Weighted cluster bounds for the ionic Hubbard model on a chain with hexagons and four sites per cell at n = 3/4

Spin-½ electrons move on an infinite one-dimensional lattice with sites A, B, C and D in each cell. Each cell's bonds, with the far end's cell offset in brackets, are of five types:
  α: A–B
  β: B–D
  γ: C–D
  δ: C–A(1)
  ζ: D–C(1)
Coordination numbers are 2 for A and B, and 3 for C and D.

  H = −Σ_bonds t T_ij + Σ_sites [U d_i + ε n_i],

with T_ij = Σ_σ (c†_iσ c_jσ + h.c.), n_i = n_i↑ + n_i↓ and d_i = n_i↑ n_i↓. Here t = 1 and U = 2; ε = 1 on A and D; ε = −1 on B and C. There are n = 3/4 electrons per site, or 3 per cell, and e is the ground-state energy per site. How well do clusters of 2 to 7 sites, and stars, bound e from below?

Bounds are rounded outwards (lower ones down, upper ones up), and levels are rounded down unless marked “about”. Unless stated otherwise, gaps and percentages come from the printed numbers.

Single bonds. Sharing each site's terms equally among its bonds writes H − μ Σ n_i, with μ = −1.6, as a sum of two-site operators h.
  α, 1 per cell (1 = A, 2 = B): h = −T_12 + (d_1 + d_2) + 1.3 n_1 + 0.3 n_2. With N = 0 to 4 electrons the lowest levels are 0, 0.8 − 0.5√5 ≥ −0.3181, −0.1093, 3.4 − 0.5√5 ≥ 2.2819 and 5.2.
  β, 1 per cell (1 = B, 2 = D): h = −T_12 + d_1 + (2/3) d_2 + 0.3 n_1 + (13/15) n_2. The levels are 0, −0.4561, −0.4855, 1.5765 and 4.
  γ, 1 per cell (1 = C, 2 = D): h = −T_12 + (2/3)(d_1 + d_2) + 0.2 n_1 + (13/15) n_2. The levels are 0, 8/15 − (1/3)√10 ≥ −0.5208, −0.7058, 34/15 − (1/3)√10 ≥ 1.2125 and 52/15.
  δ, 1 per cell (1 = C, 2 = A): h = −T_12 + (2/3) d_1 + d_2 + 0.2 n_1 + 1.3 n_2. The levels are 0, 0.75 − 0.05√521 ≥ −0.3913, −0.3825, 1.8530 and 14/3.
  ζ, 1 per cell (1 = D, 2 = C): h = −T_12 + (2/3)(d_1 + d_2) + (13/15) n_1 + 0.2 n_2. The levels are 0, 8/15 − (1/3)√10 ≥ −0.5208, −0.7058, 34/15 − (1/3)√10 ≥ 1.2125 and 52/15.
A cell has ⟨Σ n_i⟩ = 3, so e ≥ [−0.3181 − 0.4855 − 0.7058 − 0.3913 − 0.7058 − 1.6 × 3]/4 ≥ −1.8517.

Stars. Give each site its own terms, with μ = 0.2, and half of each of its bonds. Its neighbours then enter through a single orbital 2, with hopping ½√(Σt²).
  A: Σt² = 2 × 1², so h = −√0.5 T_12 + 2 d_1 + 0.8 n_1, with lowest level −0.7547 at N = 2.
  B: Σt² = 2 × 1², so h = −√0.5 T_12 + 2 d_1 − 1.2 n_1, with lowest level −2.2067 at N = 2.
  C: Σt² = 3 × 1², so h = −√0.75 T_12 + 2 d_1 − 1.2 n_1, with lowest level −2.5091 at N = 2.
  D: Σt² = 3 × 1², so h = −√0.75 T_12 + 2 d_1 + 0.8 n_1, with lowest level −1.0103 at N = 2.
So e ≥ [−0.7547 − 2.2067 − 2.5091 − 1.0103 + 0.2 × 3]/4 = −1.4702.

Upper bounds come from trial states. Uncorrelated sites, filled at random so as to minimize just the on-site terms, have energy −0.25. A Hartree–Fock state in a tripled cell (local spins up to 0.25, hardly any net spin) gives e ≤ −1.1603. Matrix-product states of bond dimension 16, 40 and 100 give e ≤ −1.1600, −1.1873 and −1.1970. A gap is the distance from a lower bound to −1.1970, relative to the energy −0.25 + 1.1970 = 0.9470 gained over the uncorrelated sites.

Anderson's clusters. Averaging a ground state over the lattice's symmetries keeps its energy and gives equivalent terms equal means. So if a cluster operator h has the same total coefficient, for each type of term, as one cell of H − μ Σ n_i, then 4e − 3μ = ⟨h⟩, which is at least the lowest level λ of h over all sectors of particle number and Sᶻ. Each bound has its own best μ, and a cluster's means refer to a mixture of the lowest states of h with the right density. Several clusters (I, II, …) may share h, and then their λ add. In equal sharing, each of them counts once for every symmetric copy that it has per cell. The table gives the lower bound on e when each total is shared equally, and when the shares are optimized. Sites are named by position, so B1 is site B of cell 1.
row | sites | shape | bonds | largest sector | equal weights | optimized | gap | seconds
(a) | B0 C0 D0; C0 A1 B1; C0 D0 C1 | path; path; path | 1β 1γ; 1α 1δ; 1γ 1ζ | 9 | −1.5862 | −1.5571 | 38% | 0.1
(b) | A0 B0 D0; C0 D0 A1; B0 D0 C1 | path; path; path | 1α 1β; 1γ 1δ; 1β 1ζ | 9 | −1.7620 | −1.6572 | 49% | 0.1
(c) | B0 C0 D0 C1; C0 D0 A1 B1; D0 C1 D1 A2 | star; path; star | 1β 1γ 1ζ; 1α 1γ 1δ; 1γ 1δ 1ζ | 36 | −1.6080 | −1.3665 | 18% | 0.4
(d) | B0 C0 D0 C1; C0 A1 B1 D1; D0 C1 D1 A2 | star; path; star | 1β 1γ 1ζ; 1α 1β 1δ; 1γ 1δ 1ζ | 36 | −1.5500 | −1.3664 | 18% | 0.4
(e) | B0 C0 D0 A1 C1; D0 C1 D1 A2 B2; A0 B0 C0 D0 A1 | tree; tree; path | 1β 1γ 1δ 1ζ; 1α 1γ 1δ 1ζ; 1α 1β 1γ 1δ | 100 | −1.5150 | −1.3454 | 16% | 1
(f) | A0 B0 C0 D0 C1; D0 C1 D1 A2 B2 | tree; tree | 1α 1β 1γ 1ζ; 1α 1γ 1δ 1ζ | 100 | −1.4808 | −1.3315 | 14% | 0.7
(g) | C0 D0 A1 B1 C1 D1; D0 B1 C1 D1 A2 C2 | 6-ring; tree | 1α 1β 2γ 1δ 1ζ; 1β 1γ 1δ 2ζ | 400 | −1.4440 | −1.3194 | 13% | 2
(h) | B0 C0 D0 A1 B1 C1 D1; C0 D0 A1 B1 C1 D1 A2 | 6-ring, one dangling site; 6-ring, one dangling site | 1α 2β 2γ 1δ 1ζ; 1α 1β 2γ 2δ 1ζ | 1225 | −1.3904 | −1.3015 | 11% | 5
(i) | D0 A1 B1 C1 D1 A2 C2; D0 B1 C1 D1 A2 B2 C2 | tree; tree | 1α 1β 1γ 1δ 2ζ; 1α 1β 1γ 1δ 2ζ | 1225 | −1.4622 | −1.3099 | 12% | 8
With equal weights (c) and (i) each lose to some smaller cluster. Optimized, (c) with 4 sites beats every equal-weight row.

Number the sites as listed, from 1. Row (a) has bonds β 13, γ 23 in I, α 23, δ 12 in II and γ 12, ζ 23 in III. Its optimized weights, at μ = −0.38, round to
  h on I = −T_13 − 0.52 T_23 + 1.15 d_1 + 0.28 d_2 + 0.96 d_3 − 0.24 n_1 − 0.17 n_2 + 0.7 n_3.
  h on II = −T_23 − T_12 + 2 d_2 + 0.85 d_3 + 0.63 d_1 + 1.38 n_2 − 0.38 n_3 − 0.24 n_1.
  h on III = −0.48 T_12 − T_23 + 0.25 d_1 + 0.84 d_3 + 1.04 d_2 − 0.18 n_1 − 0.03 n_3 + 0.68 n_2.
With 0, 1, 2, … electrons the lowest levels are about 0.00, −0.98, −1.645, −1.646, −1.43, 0.54, 2.97 on I; 0.00, −1.12, −1.969, −1.965, −1.62, 1.05, 5.00 on II; 0.00, −0.86, −1.475, −1.476, −1.30, 0.64, 3.07 on III. The proved minima give e ≥ [−1.6460 − 1.9687 − 1.4756 − 0.38 × 3]/4 ≥ −1.5576. A separate certificate, not shown, has less rounded coefficients, and its own minima over all particle numbers give −1.5571.

Row (g) has bonds α 34, β 46, γ 12 56, δ 13, ζ 25 in I and β 24, γ 34, δ 35, ζ 13 46 in II. In its certificate, at μ = −0.43, h is the sum over rows of the coefficient times the average of the operators.
operators | equal share | mean at equal shares (uncertified) | optimized coefficient, rounded
T_ij on β bonds, total −1:
  I: T_46 | 1/2 | 0.96 | −0.45
  II: T_24 | 1/2 | 1.17 | −0.55
T_ij on γ bonds, total −1:
  I: T_12 | 1/3 | 0.99 | −0.33
  I: T_56 | 1/3 | 0.92 | −0.22
  II: T_34 | 1/3 | 0.69 | −0.45
T_ij on δ bonds, total −1:
  I: T_13 | 1/2 | 0.72 | −0.94
  II: T_35 | 1/2 | 1.19 | −0.06
T_ij on ζ bonds, total −1:
  I: T_25 | 1/3 | 1.39 | −0.31
  II: T_13 | 1/3 | 1.26 | −0.05
  II: T_46 | 1/3 | 1.02 | −0.64
d_i on A, total 2:
  I: d_3 | 1/2 | 0.07 | 1.97
  II: d_5 | 1/2 | 0.01 | 0.03
d_i on B, total 2:
  I: d_4 | 1/2 | 0.31 | 1.64
  II: d_2 | 1/2 | 0.06 | 0.36
d_i on C, total 2:
  I: d_1 | 1/4 | 0.15 | 0.86
  I: d_5 | 1/4 | 0.32 | 0.41
  II: d_3 | 1/4 | 0.39 | 0.3
  II: d_6 | 1/4 | 0.02 | 0.43
d_i on D, total 2:
  I: d_2 | 1/4 | 0.06 | 0.38
  I: d_6 | 1/4 | 0.03 | 0.09
  II: d_1 | 1/4 | 0.01 | 0
  II: d_4 | 1/4 | 0.07 | 1.53
n_i on A, total 1.43:
  I: n_3 | 1/2 | 0.61 | 1.38
  II: n_5 | 1/2 | 0.28 | 0.05
n_i on B, total −0.57:
  I: n_4 | 1/2 | 1.18 | −0.45
  II: n_2 | 1/2 | 0.82 | −0.12
n_i on C, total −0.57:
  I: n_1 | 1/4 | 1.00 | −0.24
  I: n_5 | 1/4 | 1.22 | −0.05
  II: n_3 | 1/4 | 1.29 | −0.1
  II: n_6 | 1/4 | 0.70 | −0.18
n_i on D, total 1.43:
  I: n_2 | 1/4 | 0.61 | 0.33
  I: n_6 | 1/4 | 0.47 | 0.29
  II: n_1 | 1/4 | 0.32 | 0.04
  II: n_4 | 1/4 | 0.58 | 0.77
The terms that leave no choice add −T_34 on I.
The levels are about 0.00, −1.21, −2.11, −2.35, −2.525, −2.530, −2.516, −1.77, −0.98, −0.05, 1.02, 3.89, 7.87 on I; 0.00, −0.75, −1.35, −1.440, −1.462, −1.460, −1.414, −1.36, −1.24, −1.03, −0.81, 0.89, 3.57 on II. The proved minima give e ≥ [−2.5303 − 1.4620 − 0.43 × 3]/4 ≥ −1.3206. A separate certificate with less rounded coefficients gives −1.3194. Equal weights let ⟨n_3⟩ in II exceed ⟨n_6⟩ in II by 0.59, and the optimum brings both to about 1.05.

Reweighting (g) gains 0.1246, or 50% of its gap at equal weights. By the unrounded bounds of separate runs, reweighting only d_i gives 54% of that gain, only n_i gives 51% and only T_ij gives 18%. Reweighting all but d_i gives 85%, all but n_i gives 66% and all but T_ij gives 62%.

The gap 0.1224 of (g) splits among the terms of H by the difference of their uncertified means:
term | coefficient per site | mean in the bound | in the best trial state | part of the gap
T_ij on α bonds | −0.25 | 1.04786 | 0.96943 | 0.0196
T_ij on β bonds | −0.25 | 0.99986 | 0.93466 | 0.0163
T_ij on γ bonds | −0.25 | 0.76282 | 0.76233 | 0.0001
T_ij on δ bonds | −0.25 | 1.11861 | 0.98548 | 0.0333
T_ij on ζ bonds | −0.25 | 1.16119 | 0.87396 | 0.0718
d_i on A | 0.5 | 0.03203 | 0.02556 | −0.0032
d_i on B | 0.5 | 0.15371 | 0.17769 | 0.0120
d_i on C | 0.5 | 0.20867 | 0.23264 | 0.0120
d_i on D | 0.5 | 0.04245 | 0.03783 | −0.0023
n_i on A | 0.25 | 0.45421 | 0.41590 | −0.0096
n_i on B | −0.25 | 0.97573 | 1.02440 | −0.0122
n_i on C | −0.25 | 1.05473 | 1.08055 | −0.0065
n_i on D | 0.25 | 0.51533 | 0.47915 | −0.0090
These approximate parts add up to 0.1223.

Result: −1.3015 ≤ e ≤ −1.1970, a gap of 11%. The lower bound comes from row (h), by a separate certificate that is not shown. The best mean-field energy found, −1.1603, is too high by 0.0367 to 0.1412.